The ground-state spin of Fe₈ as a sulfide-bridged singly bridged double cubane

All 8 sites are Fe³⁺ (s = 5/2). H = Σ J Sᵢ·Sⱼ over 13 bonds (model values, cm⁻¹):
J = 400 on 4–5
J = 250 on 1–2, 1–3, 1–4, 2–3, 2–4, 3–4, 5–6, 5–7, 5–8, 6–7, 6–8, 7–8
Without diagonalizing, which total spin from 0 to 20 has the least energy E(S)? M is the total Sᶻ.

Bounds are rounded outwards (lower ones down, upper ones up) unless marked “about”. Differences and the percentage come from the printed bounds.

Lieb–Mattis fails on the loop 1–2–3–1, with its 3 antiferromagnetic bonds. A best collinear state turns 2, 3, 5, 6 down and frustrates 1–4, 2–3, 5–6, 7–8, for an energy −21250 + 2×6250 = −8750 and |M| = 0.

S(A) sums the spins on the sites A, and a ⊗ b → c gives the sizes of two spins and of their sum. In a coupled state Sᵢ acts as gᵢS(A) (projection theorem), with g = 1 at first. Joining A to B adds the energy K times the product S(A)·S(B), where K = Σ J gᵢgⱼ over the bonds between them:
  Align S(2,5) to 5: g = 1/2.
  Align S(4,8) to 5: g = 1/2.
  S₁ with S₃, 5/2 ⊗ 5/2 → 0: product (0 − 8.75 − 8.75)/2 = −8.75, K = 250, energy −2187.5.
  S₆ with S₇, 5/2 ⊗ 5/2 → 0: product (0 − 8.75 − 8.75)/2 = −8.75, K = 250, energy −2187.5.
  S(2,5) with S(4,8), 5 ⊗ 5 → 0: product (0 − 30 − 30)/2 = −30, K = 2×250×(1/2)×(1/2) + 400×(1/2)×(1/2) = 225, energy −6750.
So min E ≤ −2×2187.5 − 6750 = −11125, with S = 0. A matrix-product state certifies E(0) ≤ −11133. Any sector with a lower bound above that is out.

Split H − 500M into solvable pieces, whose minima add up to a lower bound. M′ is a piece's own M:
  400 S₄·S₅ is least at 5/2 ⊗ 5/2 → 0: 400×(−8.75) = −3500
  125 S(1,2,3,4)² − 500M′ is least at spin 1: 125×2 − 500×1 = −250; likewise S(5,6,7,8)²
The pieces' fields total 500 on every site. Subtract the squares' s(s+1) terms, 8750. The sum is −3500 − 2×250 − 8750 = −12750, so at M = S, E(S) ≥ −12750 + 500S. That reaches −11133 at S ≈ 3.23, and excludes S ≥ 4.

A moment bound minimizes ⟨H⟩ requiring only ⟨O†O⟩ ≥ 0 for spin polynomials O of a given degree (at degree 3, scalars and vectors on connected sites), and that S² acts as S(S+1) in the moments used. Optimality adds two facts about a sector's lowest state: ⟨[H, Sᵢ·Sⱼ×Sₖ]⟩ = 0, and ⟨[O, [H, O]]⟩ ≥ 0 for O = Σ c Sᵢ·Sⱼ. Certified bounds on E(S) (costs are for S = 0), with a dash where one wasn't run:
S | multiplets | degree 1 (5 moments, <0.1 s) ≥ | degree 2 (37, <0.1 s) ≥ | + optimality (37, <0.1 s) ≥ | + degree 3 (111, 0.3 s) ≥ | trial ≤
0 | 2666 | −12251 | −11184 | −11184 | −11183 | −11133
1 | 7700 | −12126 | −11059 | −11059 | −11052 | −11047
2 | 11,900 | −11876 | −10810 | – | – | –
3 | 14,875 | −11501 | −10433 | – | – | –
The spins not listed are already excluded.

Degree 1 removes none; degree 2 removes S = 1, 2 and 3. E(0) is enclosed to 50 cm⁻¹ (0.45% of 11133). So the ground state has S = 0, as the collinear state suggests. The lowest level of another spin lies between −11052 + 11133 = 81 and −11047 + 11183 = 136 cm⁻¹ higher. In H − hM, no higher spin crosses before h = 81 cm⁻¹, about 87 T at g = 2 (0.9337 cm⁻¹ per tesla).

Uncertified, symmetrized ⟨Sᵢ·Sⱼ⟩ at S = 0 in the last relaxation (trial state in brackets), for one bond of each symmetry class: −3.32 (−2.92) on 1–2, −2.15 (−2.55) on 1–4, −7.45 (−7.32) on 4–5.